How a potential on C1 polarizes the rest of [CH₂CHCHCHO]⁻

C₄H₅O⁻ is the planar all-trans zigzag CH₂–CH–CH–CH–O, numbered 1 to 5 in that order. Its chain bonds lie in the yz plane at ±30° to +y, with the even atoms towards +z, and all its angles are 120°. It has C1–C2 = 1.38, C2–C3 = 1.43, C3–C4 = 1.41, C4–O5 = 1.26 and C–H = 1.09 Å. Ĥ is the Coulomb Hamiltonian of 6 π electrons (32 more are frozen) in 5 orbitals: π₁² π₂² π₃² of Hartree–Fock (RHF) in cc-pVDZ, and the 2 virtual π combinations closest to the STO-3G space. Its rounded integrals define a finite-basis problem, not the continuum one. Energies are in Eh, with totals counted from E(RHF) = −229.205 Eh. The Fock levels are π₁ −0.304 (44% on O5), π₂ −0.215 (38% on C2), π₃ −0.050 (42% on C3), π₄ 0.438 and π₅ 0.590 (32% on C3). Percentages are uncertified weights of orbitals on atoms and, below, of vectors in excitations i → a of the RHF determinant (only the largest are listed).

ψ is the lowest of 50 ¹A′ states (in Cs), with energy E₀. Let O_b be the number of π electrons on atom b, in Löwdin-orthogonalized projections of the valence STO-3G functions. Adding −εO_a to Ĥ, where a is C1, changes ⟨O_b⟩ by εR_b to first order. Bound R_b, first when b is C3. Bounds are rounded outwards. Widths are taken from the printed bounds; other table entries, intermediate steps and diagnostics use unrounded values.

As an exception, the self-response's ratio to the uncoupled one comes from the printed numbers. Its range is rounded outwards.

R_b = 2⟨f|K⁻¹|g⟩, where K = Ĥ − E₀, and f and g are the parts of O_aψ and O_bψ orthogonal to ψ. An untimed diagonalization, then verified, supplies ψ and the gap in K ⪰ Δ for each symmetry in which f has a part:
symmetry | states | lowest state | Δ | f consists of | ‖f‖ | ‖g‖ | ⟨f, g⟩
¹A′ | 49 | 85% π₃ → π₄ | 0.273 | 38% π₃ → π₄ and 30% π₂ → π₄ | 0.5732 | 0.6098 | −0.0246

For any x and y, with residuals r = f − Kx and s = g − Ky, J = ⟨f, y⟩ + ⟨x, s⟩ is off by ⟨r|K⁻¹|s⟩. As ‖2K⁻¹ − 1/Δ‖ ≤ 1/Δ, R_b lies in 2J + (⟨r, s⟩ ± ‖r‖‖s‖)/Δ (Barnsley–Robinson). With x = y = 0 this is (−0.02458 ± 0.5732×0.6098)/0.273 ≈ [−1.38, 1.20]. Taking x = f/ω, with f's mean excitation energy ω = 0.412, and y likewise, gives −0.1668 + (0.008288 ± 0.1623×0.1559)/0.273 ≈ [−0.23, −0.04]. Later rows make J stationary in larger spaces: the span of O_cψ over all atoms c, or excitations of the determinant. Widths are relative to the uncertified R_b = −0.125.
x and y | dimension | ms | 2J | centre shift | ± | R_b | relative width | R_a
x = y = 0 | 0 | 0.5 | 0 | −0.09 | 1.28 | [−1.38, 1.20] | 2060% | [0.00, 2.41]
x ∝ f, y ∝ g | 1 | 0.5 | −0.167 | 0.03 | 0.093 | [−0.23, −0.04] | 152% | [1.59, 1.79]
span of all O_cψ | 4 | 0.8 | −0.1293 | 0.0027 | 0.049 | [−0.176, −0.077] | 79% | [1.697, 1.768]
singles | 6 | 0.6 | −0.107 | −0.075 | 0.489 | [−0.68, 0.31] | 792% | [1.42, 2.39]
up to doubles | 27 | 0.7 | −0.111 | −0.032 | 0.234 | [−0.38, 0.10] | 384% | [1.62, 2.12]
up to triples | 43 | 0.6 | −0.1247 | −0.0014 | 0.0231 | [−0.150, −0.103] | 38% | [1.713, 1.766]

2J is no bound off the diagonal: it is too high in the row 'singles' and too low in 'x ∝ f, y ∝ g'. The 4 vectors made from the correlated ψ give an interval 4.8 times narrower than the 27 excitations of the determinant.

For all atoms, beside the uncertified sum over uncoupled RHF orbitals:
b | bonds from C1 | ⟨f, g⟩ | uncoupled | x ∝ f, y ∝ g | span of all O_cψ | up to triples | first of all the trial spaces to fix the sign
C1 | 0 | 0.3286 | 1.478 | [1.59, 1.79] | [1.697, 1.768] | [1.713, 1.766] | x ∝ f, y ∝ g
C2 | 1 | −0.2538 | −1.024 | [−1.12, −0.98] | [−1.082, −1.006] | [−1.066, −1.030] | x ∝ f, y ∝ g
C3 | 2 | −0.0246 | −0.158 | [−0.23, −0.04] | [−0.176, −0.077] | [−0.150, −0.103] | x ∝ f, y ∝ g
C4 | 3 | −0.0227 | −0.168 | [−0.31, −0.11] | [−0.29, −0.18] | [−0.271, −0.220] | x ∝ f, y ∝ g
O5 | 4 | −0.0276 | −0.128 | [−0.38, −0.18] | [−0.367, −0.285] | [−0.351, −0.290] | x ∝ f, y ∝ g

Alternation of the sign with the number of bonds provably fails at C3 and O5. By the best bounds on R_a, the self-response is 1.15 to 1.20 times the uncoupled one.